Do 6dπ and 6gπ cross in ClLi¹⁹⁺?

An electron in ℝ³ has H = −½Δ − 17/r_A − 3/r_B in atomic units, with A and B fixed R apart. In ξ = (r_A+r_B)/R and η = (r_B−r_A)/R, the level 6dπ has axial angular momentum m = 1, 3 nodes in ξ and one node in η, and 6gπ has m = 1, one node in ξ and 3 nodes in η (the names are those of the united atom). Are their energies E(R) ever equal?

Bounds are rounded outwards (lower ones down, upper ones up). The column "apart by at least" and the percentage come from the printed bounds.

6dπ starts from charge 20's 6d as −50/9 − (170/189)R². 5pπ and 6dπ never cross, so at large R they end at −289/50 (n = 5 on A) and −289/72 (n = 6 on A), 6dπ with parabolic numbers n₁ = 3, n₂ = 1. There it is about −289/72 − 3/R + 54/(17R²).
6gπ starts from charge 20's 6g as −50/9 − 0.2317R². 3pπ, 4dπ, 5fπ and 6gπ never cross, so at large R they end at −289/18 (n = 3 on A), −289/32 (n = 4 on A), −289/50 (n = 5 on A) and −289/72 (n = 6 on A), 6gπ with parabolic numbers n₁ = 1, n₂ = 3. There it is about −289/72 − 3/R − 54/(17R²).
These series put 6dπ lower at small R and 6gπ lower at large R.

With E = −2p²/R², 2r_Ar_B(H−E) is the sum of X = −∂(ξ²−1)∂ + 1/(ξ²−1) + p²(ξ²−1) − 20Rξ on ξ > 1 and Y = −∂(1−η²)∂ + 1/(1−η²) + p²(1−η²) − 14Rη on |η| < 1. 6dπ pairs X's fourth eigenvalue α with Y's second β, and 6gπ the second with the fourth. As α + β grows with p and vanishes at the level, a level is above a trial energy exactly when its α + β > 0 there. On Laguerre and Legendre series, X and Y are diagonal plus a sum of squares. Dropping the squares beyond a cut gives exact floors under α and β, and zeroing the coefficients beyond it gives ceilings.
At R = 0.2 and p = 0.3337, 6dπ has α ≤ −6.159 and β ≤ 6.143, so α + β ≤ −0.016; 6gπ has α ≥ −20.09 and β ≥ 20.10, so α + β ≥ 0.01. So 6dπ < −2(0.3337/0.2)² < 6gπ.
At R = 0.3 and p = 0.5007, 6dπ has α ≥ −6.277 and β ≥ 6.289, so α + β ≥ 0.012; 6gπ has α ≤ −20.25 and β ≤ 20.23, so α + β ≤ −0.02. So 6gπ < −2(0.5007/0.3)² < 6dπ.
Hence they cross between 0.2 and 0.3. At 0.3, cuts at N Laguerre and L Legendre terms give:
N | L | 6gπ | 6dπ | apart by at least | time
7 | 5 | [−5.63, −5.57] | [−8.03, −5.56] | overlap | 20 ms
8 | 5 | [−5.63, −5.57] | [−7.61, −5.56] | overlap | 20 ms
10 | 5 | [−5.63, −5.57] | [−6.73, −5.56] | overlap | 20 ms
12 | 5 | [−5.63, −5.57] | [−6.07, −5.56] | overlap | 30 ms
15 | 5 | [−5.625, −5.574] | [−5.567, −5.566] | 0.007 | 30 ms
15 | 7 | [−5.57661, −5.57659] | [−5.56681, −5.56680] | 0.00978 | 30 ms

Bisecting [0.2, 0.3], with cuts that enclose each level to 1/30 of their difference before rounding:
R | 6dπ | 6gπ | lower | N, L (each the larger of the two levels')
0.25 | [−5.5734, −5.5732] | [−5.5702, −5.5701] | 6dπ | 17, 7
0.28 | [−5.5703, −5.5701] | [−5.5739, −5.5738] | 6gπ | 15, 7
0.26 | [−5.5725, −5.5724] | [−5.5714, −5.5713] | 6dπ | 16, 7
0.27 | [−5.5715, −5.5714] | [−5.5726, −5.5725] | 6gπ | 16, 7
0.265 | [−5.571981, −5.571979] | [−5.571945, −5.571944] | 6dπ | 16, 8
0.268 | [−5.57166, −5.57165] | [−5.57233, −5.57232] | 6gπ | 16, 7
0.266 | [−5.57188, −5.57187] | [−5.57208, −5.57206] | 6gπ | 16, 7
0.2655 | [−5.571928, −5.571927] | [−5.572008, −5.572006] | 6gπ | 16, 8
A crossing lies in [0.265, 0.2655], a range of 0.19%. The product RE falls as R grows, by the virial theorem, so the energy there is between 0.2655×(−5.572)/0.265 ≥ −5.583 and 0.265×(−5.5719)/0.2655 ≤ −5.561, using long cuts for 6dπ's floor at 0.2655 and its ceiling at 0.265.

There, uncertified, 6dπ has kinetic energy 5.544, ⟨ξ⟩ = 6.08 and ⟨η⟩ = −0.04 in its eigenfunctions of X and Y, and 6gπ has 5.605, 10.1 and −0.04, so the slopes differ by 0.061/0.265 ≈ 0.23. Both have m = 1, yet the non-crossing rule fails, because α is a further conserved quantity: about −6.23 for 6dπ and −20.2 for 6gπ.

Since RE falls, on a stretch [x, y] the difference 6dπ − 6gπ is at least (y × 6dπ's floor at y − x × 6gπ's ceiling at x)/y:
on [0.584, 0.6], (0.584×5.63 − 0.6×5.44)/0.6 ≥ 0.0398;
on [0.569, 0.584], (0.569×5.63 − 0.584×5.45)/0.584 ≥ 0.0353;
on [0.556, 0.569], (0.556×5.62 − 0.569×5.46)/0.569 ≥ 0.0315;
on [0.544, 0.556], (0.544×5.62 − 0.556×5.47)/0.556 ≥ 0.0287;
on [0.533, 0.544], (0.533×5.62 − 0.544×5.47)/0.544 ≥ 0.0363;
on [0.522, 0.533], (0.522×5.61 − 0.533×5.48)/0.533 ≥ 0.0142;
on [0.512, 0.522], (0.512×5.61 − 0.522×5.48)/0.522 ≥ 0.0225;
on [0.3, 0.30033], (0.3×5.5765 − 0.30033×5.5668)/0.30033 ≥ 0.00357.
With 106 more such stretches, not shown, that excludes a crossing from 0.3 to 0.6.